A two-dimensional donor in a disc with a magnetic field and a flux line: local-energy bounds

In effective atomic units, H = ½(−i∇ + A)² − 2/r acts in the 2D continuum region r < 1.5, with ψ = 0 at r = 1.5. The vector potential A_φ = r + 0.5/r describes a uniform field B = 2 and a line of 0.5 flux quanta at the centre. States go as e^(imφ). The wave function is regular at r = 0. Bound E, the lowest level with m = 1, from both sides. Levels are counted within that sector.

Bounds, including intermediate ones, are rounded outwards (lower ones down, upper ones up). Gaps and shortfalls come from the printed numbers.

Here ½(m/r + A_φ)² = 1.125/r² + 1.5 + ½r², so the kinetic energy has angular momentum 3/2. The terms 1.5 + ½r² are at least 1.5. Removing the wall at r = 1.5 lowers every level, to the Coulomb level n = 3/2 + 1/2 = 2, so E ≥ −2²/(2·2²) + 1.5 = 1.000. A share 0.33 of the kinetic energy holds −2/r above its level n = 2, −0.5/0.33. The other 0.67 sees the empty cavity, whose lowest level exceeds 4.486, so E ≥ 0.67·4.486 − 0.5/0.33 + 1.5 ≥ 2.990. The tangent 2/r ≤ (5/8)/r² + 8/5 turns the empty cavity's Bessel order 3/2 into 1. That function's first positive zero exceeds 3.831, so E ≥ 3.831²/4.5 − 8/5 + 1.5 ≥ 3.161.

Put r = 1.5x and write the radial function as r^(3/2) f(x). On 0 < x < 1,
  Hf = [−16x f″ − 64f′ − (96 − 108x − 81x³)f]/(72x).
The boundary condition is f(1) = 0. If f > 0 inside, E lies between the extremes of the local energy e = Hf/f (Barta). For e to stay finite, f needs f′(0) = −(3/2)f(0) (the cusp) and f″(1) = −4f′(1).

For f = a₀ + a₁x + a₂x² + a₃x³ that means 3a₀ + 2a₁ = 0, a₀ + a₁ + a₂ + a₃ = 0 and 2a₁ + 5a₂ + 9a₃ = 0, so f = 8 − 12x + 3x² + x³ = (1 − x)(8 − 4x − x²). Then e = (512 − 112x + 180x² − 108x³ − 27x⁴)/(192 − 96x − 24x²), which is least at x = 0 and greatest at x = 1, so 8/3 ≤ E ≤ 445/72.

Degree 4 allows:
  f = (1 − x)(10 − 5x − 5x² + 3x³) = 10 − 15x + 8x³ − 3x⁴,
  f′ = −15 + 24x² − 12x³,
  f″ = 48x − 36x²,
  72x·Hf = 2520x − 3924x² + 1386x³ − 63x⁴ − 324x⁵ + 648x⁶ − 243x⁷,
  e = (280 − 156x − 2x² − 9x³ − 45x⁴ + 27x⁵)/(80 − 40x − 40x² + 24x³).
Expand both polynomials in x^j(1 − x)^(5 − j):
j | numerator | denominator | ratio
0 | 280 | 80 | 3.500
1 | 1244 | 360 | 3.456
2 | 2174 | 600 | 3.623
3 | 1849 | 464 | 3.985
4 | 707 | 168 | 4.208
5 | 95 | 24 | 3.958
The denominators are positive, so f has no other zero and e is a weighted mean of the ratios. Rows 1 and 4, rounded outwards, prove 3.455 ≤ E ≤ 4.209. Subdivision sharpens that to 3.493 ≤ E ≤ 4.053, with e least near x = 0.06.

Degree 9 does better:
  f = (1 − x)(820 − 410x − 521x² + 224x³ + 250x⁴ − 85x⁵ − 113x⁶ + 77x⁷ − 14x⁸) = 820 − 1230x − 111x² + 745x³ + 26x⁴ − 335x⁵ − 28x⁶ + 190x⁷ − 91x⁸ + 14x⁹,
  f′ = −1230 − 222x + 2235x² + 104x³ − 1675x⁴ − 168x⁵ + 1330x⁶ − 728x⁷ + 126x⁸,
  f″ = −222 + 4470x + 312x² − 6700x³ − 840x⁴ + 7980x⁵ − 5096x⁶ + 1008x⁷,
  72x·Hf = 224400x − 336744x² − 28736x³ + 192734x⁴ + 50169x⁵ − 185947x⁶ + 108970x⁷ − 22071x⁸ − 13440x⁹ + 16902x¹⁰ − 7371x¹¹ + 1134x¹²,
  e = (224400 − 112344x − 141080x² + 51654x³ + 101823x⁴ − 84124x⁵ + 24846x⁶ + 2775x⁷ − 10665x⁸ + 6237x⁹ − 1134x¹⁰)/(59040 − 29520x − 37512x² + 16128x³ + 18000x⁴ − 6120x⁵ − 8136x⁶ + 5544x⁷ − 1008x⁸).
Expand both polynomials in x^j(1 − x)^(10 − j):
j | numerator | denominator | ratio
0 | 224400 | 59040 | 3.800813
1 | 2131656 | 560880 | 3.800556
2 | 8945824 | 2353608 | 3.800898
3 | 21806630 | 5738112 | 3.800314
4 | 34200265 | 8999280 | 3.800333
5 | 36104524 | 9498456 | 3.801094
6 | 26032517 | 6848784 | 3.801042
7 | 12695893 | 3340728 | 3.800337
8 | 4020951 | 1058040 | 3.800377
9 | 748776 | 196992 | 3.801048
10 | 62388 | 16416 | 3.800439
Rows 3 and 5 prove 3.800314 ≤ E ≤ 3.801094. Subdivision sharpens that to 3.800438 ≤ E ≤ 3.800814, with e least at x = 1.

The next level in the sector is Δ ≈ 8.16 higher. Polynomials fitted to flatten e about a numerical solution's energy, checked exactly, give:
degree | lower | upper | gap/Δ | seconds
5 | 3.73 | 3.88 | 0.018 | 0.01
7 | 3.7988 | 3.8025 | 4.5e-4 | 0.01
9 | 3.800642 | 3.800691 | 6.0e-6 | 0.01
11 | 3.80066625 | 3.80066656 | 3.8e-8 | 0.02

At E ≈ 3.801 the eigenfunction's series begins 1 − 1.5x − 0.135x² + 0.908x³ + 0.0363x⁴ − 0.430x⁵, and f/820 begins 1 − 1.5x − 0.135x² + 0.909x³ + 0.0317x⁴ − 0.409x⁵. The printed f of degree 9 has ⟨r⟩ ≈ 0.8256, against 0.8256 for the eigenfunction (both uncertified). Its bounds are 4.6e-5 Δ apart, while its mean energy agrees with E to 1e-8 Δ. The comparison bounds fall short of the best upper bound by 0.34 Δ (free atom), 0.099 Δ (shared kinetic energy) and 0.078 Δ (inverse-square tangent).

Local-energy bounds on the lowest level at five values of m:
m | lower | upper
1 | 3.8006 | 3.8007
0 | −0.9978 | −0.9977
−1 | −1.9978 | −1.9977
−2 | 0.8006 | 0.8007
−3 | 3.1402 | 3.1403
So E lies above the lowest levels of m = 0, −1, −2 and −3.